Quantum free energy of a triangle of quartic wells at T = 1/2

With ħ and Boltzmann's constant 1, H = (p_x² + p_y² + p_z²)/2 + V on the whole of space, and V = xy + xz + yz + (1/4)x⁴ + (1/4)y⁴ + (1/4)z⁴. Bound F = −T ln Z, where Z = tr e^(−H/T).

Bounds are rounded outwards (lower ones down, upper ones up), and the gaps between them come from the printed numbers, unless stated otherwise.

Take a Gaussian state centred at 0 with covariances [7/11, −2/11, −2/11; −2/11, 7/11, −2/11; −2/11, −2/11, 7/11] in position and [3/4, 1/8, 1/8; 1/8, 3/4, 1/8; 1/8, 1/8, 3/4] in momentum. By Wick, ⟨x⁴⟩ = 147/121, ⟨y⁴⟩ = 147/121, ⟨z⁴⟩ = 147/121, ⟨xy⟩ = −2/11, ⟨xz⟩ = −2/11 and ⟨yz⟩ = −2/11, so ⟨H⟩ = 9/8 + 147/484 + 147/484 + 147/484 − 2/11 − 2/11 − 2/11 = 1443/968. The covariances' product has eigenvalues (n + ½)² = 3/11, 45/88, 45/88, and those Bose occupations give the entropy S = Σ[(n + 1)ln(n + 1) − n ln n] ≈ 1.24163. Any state has ⟨H⟩ − TS ≥ F (Gibbs–Bogoliubov), so F ≤ 0.8699.

Oscillator states |n,m,l⟩ of frequencies 5/4, 5/4 and 5/4 have ⟨H⟩ = (6/25)n² + (6/25)m² + (6/25)l² + (173/200)n + (173/200)m + (173/200)l + 519/400, whose lowest values are 1.298, 2.403, 2.403, 2.403, 3.508, 3.508, 3.508. By Peierls's inequality their Boltzmann factors sum to at most Z, so all those with n, m, l ≤ 9 together give F ≤ 1.1351.

From below, V = (2/3)x² + xy + xz + (2/3)y² + yz + (2/3)z² − 4/3 + P with P = (1/4)(x² − 4/3)² + (1/4)(y² − 4/3)² + (1/4)(z² − 4/3)² ≥ 0. Dropping P lowers every level, and leaves a harmonic well with floor −4/3, Hessian [4/3, 1, 1; 1, 4/3, 1; 1, 1, 4/3] and ω² = 1/3, 1/3, 10/3. The floor plus Σ T ln(2 sinh(ω/2T)), about −1.33333 + 0.09940 + 0.09940 + 0.89972, gives F ≥ −0.2349.

Another split, picked for its gap in a larger basis, is V = (7/4)x² + xy + xz + (7/4)y² + yz + (7/4)z² − 147/16 + P with P = (1/4)(x² − 7/2)² + (1/4)(y² − 7/2)² + (1/4)(z² − 7/2)². Now keep P, and let Π project on the harmonic well's states of few quanta. The levels of ΠHΠ bound F from above. Replacing P by the smaller PΠ(ΠPΠ)⁻¹ΠP (Bazley–Fox) bounds it from below, and changes only finitely many harmonic levels, so the rest sum exactly. Gaps are relative to the estimated mean energy above V's minimum, Δ ≈ 2.00.
quanta | states | F ≥ | F ≤ | gap/Δ | time
1 | 4 | −3.945 | 1.256 | 260% | 0.01 s
2 | 10 | −2.558 | 0.954 | 176% | 0.01 s
3 | 20 | −1.167 | 0.831 | 99.9% | 0.02 s
4 | 35 | 0.084 | 0.773 | 34% | 0.03 s
6 | 84 | 0.728 | 0.743 | 0.75% | 0.1 s
8 | 165 | 0.7378 | 0.7390 | 0.060% | 0.3 s
11 | 364 | 0.738324 | 0.738372 | 0.0024% | 2 s
14 | 680 | 0.7383412 | 0.7383436 | 0.00012% | 5 s
With 84 states the first levels lie in [1.019, 1.021], [1.65, 1.67], [1.65, 1.67], [2.46, 2.49], [2.46, 2.49], [2.75, 2.79], [2.80, 2.83]. With the first split, 84 states would leave an unrounded gap of 4.8% of Δ. That split's harmonic bound beats the first row's lower bound.

These are the bounds on F over a range of temperatures, with each simple method's parameters chosen anew.
T | harmonic: F ≥ | 680 states | Gaussian: F ≤ | Peierls: F ≤
1 | −1.571 | [−0.268, −0.267] | −0.035 | 0.259
1/2 | −0.235 | [0.738, 0.739] | 0.870 | 1.136
1/4 | 0.169 | [0.982, 0.983] | 1.064 | 1.283
1/8 | 0.272 | [1.018, 1.019] | 1.084 | 1.289